A lower bound worked in full for singlet dichlorocarbene (CCl₂), (4e, 3o)

The model geometry, chosen for the singlet, is C2v, with these bond lengths in Å: each C–Cl 1.72. Angle: Cl1–C–Cl2 109°. H is the Coulomb Hamiltonian of 4 electrons in the 3 natural orbitals of a ¹A₁ CASSCF/cc-pVDZ solution, with 18 inner orbitals (9 a₁, 1 a₂, 1 b₁, 7 b₂) kept full.

Orbitals (C2v labels; main atomic weights):
1 (a₂): nonbonding π; Cl 3p 100%
2 (b₁): π(C–Cl); Cl 3p 82%, C 2p 18%
3 (b₁): π*(C–Cl); C 2p 67%, Cl 3p 16%, non-valence 17%

With E_pq = Σ_σ a†_pσ a_qσ, and leaving out the constant energy of the nuclei and inner orbitals, H = Σ h_pq E_pq + ½ Σ (pq|rs)(E_pq E_rs − δ_qr E_ps). The integrals below, rounded to whole millihartrees (mEh), define this finite model, whose lower bounds say nothing about the continuum. Those not related to them by permutation symmetry are zero.
h₁₁ = −1384, h₂₂ = −1442, h₃₃ = −1064, h₂₃ = 20
(11|11) = 358, (22|22) = 344, (33|33) = 400, (11|22) = 344, (11|33) = 316, (22|33) = 339
(12|12) = 147, (13|13) = 54, (23|23) = 64
(11|23) = −40, (12|13) = −78, (22|23) = −10, (23|33) = 38

Enclose its lowest singlet energy E by a trial state and a certificate short enough to check.

Energy bounds are rounded outwards (lower ones down, upper ones up), and floors on eigenvalues are rounded down. Gaps come from the printed energies.

The determinant Φ with occupations |220⟩ has E₀ = 2h₁₁ + 2h₂₂ + (11|11) + (22|22) + 4(11|22) − 2(12|12) = −3868. These orthogonal functions have its spin:
E₃₂²Φ/2, with coupling to Φ (23|23) = 64, lies −2h₂₂ + 2h₃₃ − (22|22) + (33|33) − 4(11|22) + 4(11|33) + 2(12|12) − 2(13|13) = 886 above it
E₃₁²Φ/2, with coupling to Φ (13|13) = 54, lies −2h₁₁ + 2h₃₃ − (11|11) + (33|33) − 4(11|22) + 4(22|33) + 2(12|12) − 2(23|23) = 828 above it
On Φ and these, H − E₀ has the lower triangle [0; 64, 886; 54, 147, 828]. The coefficients 1, −0.06, −0.05 give E ≤ −3868 − 6.9384/1.0061 ≤ −3874.89. Full CI, which is numerically exact, gives E ≤ −3874.917, so the correlation energy E₀ − E is 6.917 mEh.

On 4 electrons, H is a sum over pairs of K = (h + h′)/3 + v, where h and h′ act on the pair's two electrons and v is their repulsion. A singlet has on average 3 singlet and 3 triplet pairs. Each costs at least K's lowest eigenvalue for its spin (the D condition). The normalized pair 11 has 2×(−1384)/3 + 358 = −564.7, and 12 has (−1384 − 1442)/3 + 344 ± 147. Here are K's blocks, as rounded lower triangles, each with a floor on its eigenvalues that was proved by exact elimination.
Singlet 11, 22, 23, 33: [−564.7; 147.0, −617.3; −110.3, −4.7, −432.3; 54.0, 64.0, 63.2, −309.3] ≥ −755.6
Singlet 12, 13: [−451.0; −111.3, −446.0] ≥ −559.9
Triplet 12, 13: [−745.0; 44.7, −554.0] ≥ −755.0
Triplet 23: at least −560.4
So E ≥ −3×755.6 − 3×755.0 = −4531.8, a gap of 9497% of the correlation energy.

Holes give the Q condition. The full shell has the Fock elements F₁₁ = −1384 + 358 + 2×344 − 147 + 2×316 − 54 = 93, F₂₂ = −1442 + 344 + 2×344 − 147 + 2×339 − 64 = 57, F₃₃ = −1064 + 400 + 2×316 − 54 + 2×339 − 64 = 528 and F₂₃ = 46, and the energy tr(h + F) = −3212. Its 2 holes have −F for h and the same repulsion, and form one singlet pair.
Singlet 11, 22, 23, 33: [172.00; 147.00, 230.00; −110.31, −79.20, −182.00; 54.00, 64.00, −11.31, −656.00] ≥ −662.92
Singlet 12, 13: [341.00; −164.00, −251.00] ≥ −293.40
So E ≥ −3212 − 662.92 = −3874.92, which is exact but for rounding, since any state of one pair is allowed.